The Neumann gap of a polyomino of 23 squares

· · A · · · ·
· · B · C D E
· F G H I J ·
· K L M N O ·
P Q R S T · ·
· U V W · · ·

With ∂ψ/∂n = 0 on the boundary of these 23 unit squares, the continuum −∇² has λ₁ = 0. Bound λ₂. Where does the comparison with a graph lose?

Bounds are rounded outwards (lower ones down, upper ones up). Widths come from the printed bounds.

Let m be the mean of ψ on a square. Over adjacent pairs, Σ(m − m′)² ≤ ∫|∇ψ|², and the variance within the squares is at most ∫|∇ψ|²/π². Adding the variances between and within them gives 1/λ₂ ≤ 1/a + 1/π², where a is the gap of the squares' graph Laplacian.

Dropping DJ, FK, GL, IN, JO, QR, RS, ST, UV and VW leaves a tree. Join every pair of squares by its path. By Cauchy–Schwarz, 23/a is at most the largest total length of the paths through one link.

link | smaller side | sizes | each side's summed distances to it | total length
HM | ABCDEFGHIJ | 10, 13 | 20, 27 | 10×13 + 13×20 + 10×27 = 660
LM | KLPQRUV | 7, 16 | 12, 38 | 7×16 + 16×12 + 7×38 = 570
HI | CDEIJ | 5, 18 | 7, 48 | 5×18 + 18×7 + 5×48 = 456
KL | KPQU | 4, 19 | 5, 57 | 4×19 + 19×5 + 4×57 = 399
GH | ABFG | 4, 19 | 4, 52 | 4×19 + 19×4 + 4×52 = 360
KQ | PQU | 3, 20 | 2, 76 | 3×20 + 20×2 + 3×76 = 328
CI | CDE | 3, 20 | 3, 67 | 3×20 + 20×3 + 3×67 = 321
MN | NOT | 3, 20 | 2, 52 | 3×20 + 20×2 + 3×52 = 256
CD | DE | 2, 21 | 1, 87 | 2×21 + 21×1 + 2×87 = 237
BG | AB | 2, 21 | 1, 72 | 2×21 + 21×1 + 2×72 = 207
LR | RV | 2, 21 | 1, 63 | 2×21 + 21×1 + 2×63 = 189
MS | SW | 2, 21 | 1, 54 | 2×21 + 21×1 + 2×54 = 171
DE | E | 1, 22 | 0, 108 | 22 + 108 = 130
PQ | P | 1, 22 | 0, 97 | 22 + 97 = 119
QU | U | 1, 22 | 0, 97 | 22 + 97 = 119
AB | A | 1, 22 | 0, 93 | 22 + 93 = 115
RV | V | 1, 22 | 0, 84 | 22 + 84 = 106
SW | W | 1, 22 | 0, 75 | 22 + 75 = 97
FG | F | 1, 22 | 0, 74 | 22 + 74 = 96
NO | O | 1, 22 | 0, 73 | 22 + 73 = 95
NT | T | 1, 22 | 0, 73 | 22 + 73 = 95
IJ | J | 1, 22 | 0, 72 | 22 + 72 = 94

So a ≥ 23/660 and λ₂ ≥ 0.0347. The full Laplacian has the diagonal (1, 2, 2, 3, 1, 2, 4, 3, 4, 3, 3, 4, 4, 4, 2, 1, 4, 4, 4, 2, 2, 3, 2). With 0.188 taken off it, the pivots are 0.812, 0.580, 1.81, 2.26, 0.370, 1.81, 1.54, 2.16, 2.50, 0.896, 1.98, 1.74, 1.70, 1.18, −4.29, 0.812, 1.96, 2.65, 3.32, 1.65, 1.10, 0.895, 0.047. Only O's is negative, so a > 0.188 and λ₂ ≥ 0.184. From above, try a bilinear ψ with these corner values:

  ·   ·  −9  −9   ·   ·   ·   ·
  ·   ·  −8  −8  16  17  21  23
  ·  −8  −7  −3   9  15  19  23
  ·  −9  −7  −2   5  11  13   ·
−13 −11  −8  −4   1   6  11   ·
−13 −12 −10  −6  −2   2   ·   ·
  · −11 −10  −7  −6   ·   ·   ·

Summed from A to W, ∫|∇ψ|² = (6 + 94 + 220 + 120 + 64 + 16 + 124 + 580 + 312 + 208 + 52 + 136 + 274 + 304 + 156 + 16 + 52 + 120 + 160 + 196 + 16 + 76 + 84)/6 = 1693/3, ∫ψ² = (2604 + 1564 + 7414 + 11724 + 16672 + 2170 + 874 + 466 + 3756 + 7672 + 2782 + 1060 + 136 + 1342 + 3858 + 5410 + 3808 + 1824 + 352 + 208 + 4168 + 2488 + 1032)/36 = 20846/9 and ∫ψ = 1/4. Without its mean, ψ gives λ₂ ≤ 0.244. On triangles of diameter h, Crouzeix–Raviart elements with Liu's correction, and conforming linear ones, give these lower and upper bounds:

h | edges | lower | upper | width/upper | time
1 | 152 | 0.203 | 0.244 | 17% | 9 ms
1/2 | 580 | 0.213 | 0.230 | 7.4% | 20 ms
1/4 | 2264 | 0.2179 | 0.2240 | 2.7% | 40 ms
1/8 | 8944 | 0.2196 | 0.2221 | 1.1% | 0.3 s (also bounding λ₃ to λ₆)

Test each step on an accurate normalized trial state, of energy 0.2208 (uncertified). Its Σ(m − m′)² is 0.188, which is 85% of that energy. Its means carry 98.3% of the norm, and their Rayleigh quotient on the graph is 0.191, against a ≈ 0.189. The largest jumps in m are 0.16 at HI, 0.14 at GH, 0.12 at MN and 0.11 at LM.